A local average in the hard-core lattice gas on the Cairo pentagonal lattice

The infinite Cairo pentagonal lattice has sites A to F in each cell (x,y). The bonds are A–B, A–C, A–E(0,−1), B–C(1,0), B–D, B–F(0,−1), C–E, D–E, D–F, E–F(−1,0) and their translates, where a bare letter means cell 0. Each site holds n = 0 or 1 particles. The Boltzmann weight has a factor (1 − nᵢnⱼ) for each bond and (2/3)^nᵢ for each site. Bound ⟨nᵢ⟩ on site C, averaged over the lattice's symmetries, in any periodic Gibbs state.

Bounds are rounded outwards (lower ones down, upper ones up), and the gaps between them come from the printed numbers.

Averaging over lattice symmetries keeps a state Gibbs. In a Gibbs state any finite set of free sites has Boltzmann probabilities given its boundary (the Dobrushin–Lanford–Ruelle equations), but the boundary's distribution is unknown. So any quantity's average lies between its least and greatest conditional mean, and terms that average to zero by symmetry may be added to it first. The tables give these conditional means, with one boundary state for each distinct row of means, and in each ⟨X⟩ is the wanted average. Boundary states that break an exclusion, or leave the free sites no allowed state, cannot occur and are left out.

Let site 0 = A be free, with the boundary 1 = B, 2 = C, 3 = E(0,−1). Take X = n₀ and Y = n₂. By symmetry ⟨X⟩ = ⟨Y⟩.
boundary | odds 0:1 | X | Y | X − (X − Y) | X − (2/7)(X − Y)
000 | 3:2 | 2/5 | 0 | 0 | 2/7
001 | 1:0 | 0 | 0 | 0 | 0
010 | 1:0 | 0 | 1 | 1.000 | 2/7
X − (X − Y) is least at 000 and 001, so ⟨X⟩ ≥ 0. X − (2/7)(X − Y) is greatest at 000 and 010, so ⟨X⟩ ≤ 2/7.

Let sites 0 = A and 1 = B be free, with the boundary 2 = C, 3 = E(0,−1), 4 = C(1,0), 5 = D, 6 = F(0,−1). Take X = n₀, Y = n₂, V = n₁ and W = n₃. By symmetry ⟨X⟩ = ⟨Y⟩ and ⟨V⟩ = ⟨W⟩.
boundary | odds 00:01:10 | X | Y | V | W | X − (8/33)(X − Y) − (8/33)(V − W) | X − (2/7)(X − Y)
00000 | 3:2:2 | 2/7 | 0 | 2/7 | 0 | 0.147 | 0.204
00001 | 3:0:2 | 2/5 | 0 | 0 | 0 | 0.303 | 2/7
01000 | 3:2:0 | 0 | 0 | 2/5 | 1 | 8/55 | 0
01001 | 1:0:0 | 0 | 0 | 0 | 1 | 0.242 | 0
10000 | 3:2:0 | 0 | 1 | 2/5 | 0 | 8/55 | 2/7
10001 | 1:0:0 | 0 | 1 | 0 | 0 | 0.242 | 2/7
11000 | 3:2:0 | 0 | 1 | 2/5 | 1 | 0.388 | 2/7
11001 | 1:0:0 | 0 | 1 | 0 | 1 | 0.485 | 2/7
X − (8/33)(X − Y) − (8/33)(V − W) is least at 01000 and 10000, so ⟨X⟩ ≥ 8/55. X − (2/7)(X − Y) is greatest at 00001, 10000 and three other rows, so ⟨X⟩ ≤ 2/7.

Let sites 0 = A, 1 = B and 2 = C(1,0) be free, with the boundary 3 = C, 4 = E(0,−1), 5 = D, 6 = F(0,−1), 7 = A(1,0), 8 = E(1,0). Take X = (n₀ + n₂)/2, Y = (n₃ + n₇)/2, V = n₁ and W = (n₄ + n₈)/2. By symmetry ⟨X⟩ = ⟨Y⟩ and ⟨V⟩ = ⟨W⟩.
boundary | odds 000:001:010:100:101 | X | Y | V | W | X − (3/10)(X − Y) − (3/10)(V − W) | X − (2/7)(X − Y)
000000 | 9:6:6:6:4 | 10/31 | 0 | 6/31 | 0 | 0.168 | 0.230
000001 | 3:0:2:2:0 | 1/7 | 0 | 2/7 | 1/2 | 23/140 | 0.102
000010 | 3:0:2:2:0 | 1/7 | 1/2 | 2/7 | 0 | 23/140 | 0.245
000011 | 3:0:2:2:0 | 1/7 | 1/2 | 2/7 | 1/2 | 0.314 | 0.245
000100 | 9:6:0:6:4 | 2/5 | 0 | 0 | 0 | 0.280 | 2/7
000101 | 3:0:0:2:0 | 1/5 | 0 | 0 | 1/2 | 0.290 | 0.143
000110 | 3:0:0:2:0 | 1/5 | 1/2 | 0 | 0 | 0.290 | 2/7
000111 | 3:0:0:2:0 | 1/5 | 1/2 | 0 | 1/2 | 0.440 | 2/7
010001 | 3:0:2:0:0 | 0 | 0 | 2/5 | 1 | 0.180 | 0
010010 | 3:0:2:0:0 | 0 | 1/2 | 2/5 | 1/2 | 0.180 | 0.143
010011 | 3:0:2:0:0 | 0 | 1/2 | 2/5 | 1 | 0.330 | 0.143
010101 | 1:0:0:0:0 | 0 | 0 | 0 | 1 | 0.300 | 0
010110 | 1:0:0:0:0 | 0 | 1/2 | 0 | 1/2 | 0.300 | 0.143
010111 | 1:0:0:0:0 | 0 | 1/2 | 0 | 1 | 0.450 | 0.143
100010 | 3:0:2:0:0 | 0 | 1 | 2/5 | 0 | 0.180 | 2/7
100011 | 3:0:2:0:0 | 0 | 1 | 2/5 | 1/2 | 0.330 | 2/7
100110 | 1:0:0:0:0 | 0 | 1 | 0 | 0 | 0.300 | 2/7
100111 | 1:0:0:0:0 | 0 | 1 | 0 | 1/2 | 0.450 | 2/7
110011 | 3:0:2:0:0 | 0 | 1 | 2/5 | 1 | 0.480 | 2/7
110111 | 1:0:0:0:0 | 0 | 1 | 0 | 1 | 0.600 | 2/7
X − (3/10)(X − Y) − (3/10)(V − W) is least at 000001 and 000010, so ⟨X⟩ ≥ 23/140. X − (2/7)(X − Y) is greatest at 000100, 000110 and seven other rows, so ⟨X⟩ ≤ 2/7.

Using every such identity gives a linear program for the boundary states' probabilities. Each row below adds one set of free sites, which replaces any that it contains. Gaps are relative to |⟨nᵢ⟩|, which is 0.228 at the last row's midpoint.
region added | unknowns | ⟨nᵢ⟩ ≥ | ⟨nᵢ⟩ ≤ | gap | time
each single site | 12 | 0.074 | 0.286 | 93% | 0.02 s
A, C | 13 | 0.074 | 0.286 | 93% | 0.01 s
A, B | 39 | 0.208 | 0.237 | 13% | 0.03 s
A, B, C(1,0) | 43 | 0.218 | 0.234 | 7.0% | 0.02 s
B(−1,0), A, C | 84 | 0.2253 | 0.2318 | 2.9% | 0.06 s
F(−1,−1), B(−1,0), A, C | 100 | 0.2267 | 0.2304 | 1.6% | 0.07 s
F(0,−1), A, B, A(1,0), C(1,0) | 96 | 0.2268 | 0.2284 | 0.70% | 0.05 s
D(0,−1), F(0,−1), A, B, A(1,0), C(1,0) | 128 | 0.2269 | 0.2282 | 0.57% | 0.07 s
F(0,−1), A, B, C, D, A(1,0), C(1,0) | 206 | 0.22757 | 0.22810 | 0.23% | 0.3 s
D(0,−1), F(0,−1), A, B, C, D, A(1,0), C(1,0) | 192 | 0.22757 | 0.22810 | 0.23% | 0.3 s

In row 10, the range is [0.0000, 0.3682] from one region and its own symmetries alone, [0.2115, 0.2344] with identities between single sites and [0.2275, 0.2282] with those between pairs. With the weight (2/3)^(nᵢ) changed to w^(nᵢ), row 10 gives [0.1615, 0.1618] at w = 1/3, [0.1993, 0.1997] at w = 1/2, [0.2456, 0.2465] at w = 4/5 and [0.2544, 0.2555] at w = 7/8.